Forces and potentials from energy bounds for ¹Σ⁺ and ³Σ⁺ in He₂H³⁺ (line with spacings R and 5R/4, R = 1.25 bohr)

Two electrons move in the continuum around fixed nuclei: He(1), He(2) and H lie on a line in that order, with spacings R and 5R/4, where R = 1.25. In atomic units Ĥ = h₁ + h₂ + 1/r₁₂, with h = −∇²/2 − 2/r_He(1) − 2/r_He(2) − 1/r_H. Energies omit the nuclear repulsion, 4/1.25 + 2/1.563 + 2/2.813 ≈ 5.191. The point group is C∞v, of whose rotations about the z axis only multiples of 45° are used to sort the states. In each of the sectors ¹Σ⁺ (totally symmetric) and ³Σ⁺, the levels are E₀ ≤ E₁ ≤ …, with each multiplet counted once. What does an enclosure of E₀ prove about the exact state?

Bounds are rounded outwards (lower ones and ρ down, upper ones up), and the factor 2λ + 2c − s is rounded up. Relative widths come from the printed numbers.

Certified lower bounds on the levels of h include −4.475 (1σ), −3.307 (2σ), −2.115 (3σ) and −1.586 (4σ). Their sums bound the levels of Ĥ, as the repulsion is positive. Bazley's projection, 1/r₁₂ ≥ (Q r₁₂ Q)⁻¹ with Q spanned by the pairs of 38 orbitals, restores part of it:

sector | some low configurations without repulsion | Bazley's E₀ ≥ | Bazley's E₁ ≥
¹Σ⁺ | (1σ)² −8.950, 1σ 2σ −7.782, (2σ)² −6.614 | −7.926 | −6.699
³Σ⁺ | 1σ 2σ −7.782, 1σ 3σ −6.590, 1σ 4σ −6.061 | −7.108 | −6.085

A normalized ψ of K correlated Gaussians has λ = ⟨Ĥ⟩ and r = (Ĥ − λ)ψ. Even with half its kinetic energy, h is certified to stay above −6.7. So with T the electrons' kinetic energy and any s > 0, Ĥ + c ≥ (T + s)/2 for c = 13.4 + s/2. Given ρ ≤ E₁ and μ ≥ ⟨r|(Ĥ + c)⁻¹|r⟩, the weighted Temple inequality bounds λ − E₀ by ε = μ(ρ + c)/(ρ − λ). Where Bazley's bound on E₀ is closer, ε is the distance to that. The part χ of ψ orthogonal to the exact state lies above ρ and has ⟨χ|Ĥ − E₀|χ⟩ ≤ ε, so ‖χ‖² ≤ b = ε/(ρ − λ) and ⟨χ|T|χ⟩ ≤ τ = 2ε + (2λ + 2c − s)b. By hydrogen's inequality ⟨χ|1/r|χ⟩ ≤ ‖χ‖‖∇χ‖, its 1/r₁₂ is at most √(bτ), and its Σ1/r over both electrons twice that. For an operator A ≥ 0, √⟨A⟩ obeys the triangle inequality, so the exact mean lies between the two values (√⟨ψ|A|ψ⟩ ± √⟨χ|A|χ⟩)², once the larger is divided by 1 − b. Each step is rounded outwards, with μ covering the rounding of λ, and each ± has one more unit in its last digit for the rounding of the root before it.

¹Σ⁺ has ρ = −6.699, s = 2 and c = 14.4. Some smaller bases give:

K | λ | μ | ε | b | τ | √(T in ψ) ± √τ | exact T
32 | −7.8715 | 0.00419 | 0.0276 | 0.0236 | 0.317 | 1.942 ± 0.565 | [1.8, 6.5]
64 | −7.87301 | 0.000554 | 0.00364 | 0.00311 | 0.0417 | 1.943 ± 0.206 | [3.0, 4.7]
128 | −7.873196 | 4.55×10⁻⁵ | 0.000299 | 0.000255 | 0.00342 | 1.9429 ± 0.0586 | [3.55, 4.01]

At K = 256 (40 s), λ = −7.8732106 and μ = 4.27×10⁻⁶. Rounding up, ε = 0.0000281, b = 0.0000281/1.1742106 = 2.40×10⁻⁵, τ = 2·0.0000281 + 11.06·2.40×10⁻⁵ = 0.000322 and √(bτ) = 8.80×10⁻⁵.

A | mean in ψ | its root ± √(bound in χ) | exact mean | relative width
T | 3.77475 | 1.9429 ± 0.0181 | [3.70, 3.85] | 4.0%
1/r₁₂ | 0.971070 | 0.98543 ± 0.00940 | [0.952, 0.990] | 3.9%
Σ1/r_He(1) | 2.69050 | 1.6403 ± 0.0134 | [2.646, 2.735] | 3.3%
Σ1/r_He(2) | 3.09972 | 1.7606 ± 0.0134 | [3.052, 3.148] | 3.1%
Σ1/r_H | 1.03860 | 1.0191 ± 0.0134 | [1.011, 1.067] | 5.4%

³Σ⁺ has ρ = −6.085, s = 2 and c = 14.4. Some smaller bases give:

K | λ | μ | ε | b | τ | √(T in ψ) ± √τ | exact T
32 | −7.0900 | 0.00399 | 0.0180 | 0.0180 | 0.264 | 2.159 ± 0.515 | [2.7, 7.3]
64 | −7.09151 | 0.000482 | 0.00399 | 0.00397 | 0.0581 | 2.159 ± 0.243 | [3.6, 5.8]
128 | −7.091680 | 5.02×10⁻⁵ | 0.000415 | 0.000413 | 0.00605 | 2.1585 ± 0.0779 | [4.32, 5.01]

At K = 256 (43 s), λ = −7.0916956 and μ = 5.32×10⁻⁶. Rounding up, ε = 0.0000440, b = 0.0000440/1.0066956 = 4.38×10⁻⁵, τ = 2·0.0000440 + 12.62·4.38×10⁻⁵ = 0.000641 and √(bτ) = 0.000168.

A | mean in ψ | its root ± √(bound in χ) | exact mean | relative width
T | 4.65912 | 2.1585 ± 0.0255 | [4.54, 4.78] | 5.2%
1/r₁₂ | 0.66008 | 0.8125 ± 0.0131 | [0.639, 0.682] | 6.5%
Σ1/r_He(1) | 2.81921 | 1.6791 ± 0.0185 | [2.75, 2.89] | 5.0%
Σ1/r_He(2) | 2.82783 | 1.6816 ± 0.0185 | [2.76, 2.90] | 5.0%
Σ1/r_H | 1.11681 | 1.0568 ± 0.0185 | [1.078, 1.157] | 7.1%

The total energy E is E₀ ∈ [λ − ε, λ] plus the centres' own [5.1911, 5.1912]. The virial theorem gives the force on a uniform stretch, −R dE/dR = E + ⟨T⟩:

state | E | E + ⟨T⟩ | dE/dR | the frame tends to
¹Σ⁺ | [−2.6822, −2.6820] | [1.0178, 1.1680] | [−0.94, −0.81] | expand
³Σ⁺ | [−1.9007, −1.9004] | [2.6393, 2.8796] | [−2.31, −2.11] | expand

The exact means are ordered as follows.
T: ¹Σ⁺ < ³Σ⁺
1/r₁₂: ³Σ⁺ < ¹Σ⁺
Σ1/r_He(1): ¹Σ⁺ < ³Σ⁺
Σ1/r_He(2): ³Σ⁺ < ¹Σ⁺
Σ1/r_H: ¹Σ⁺ < ³Σ⁺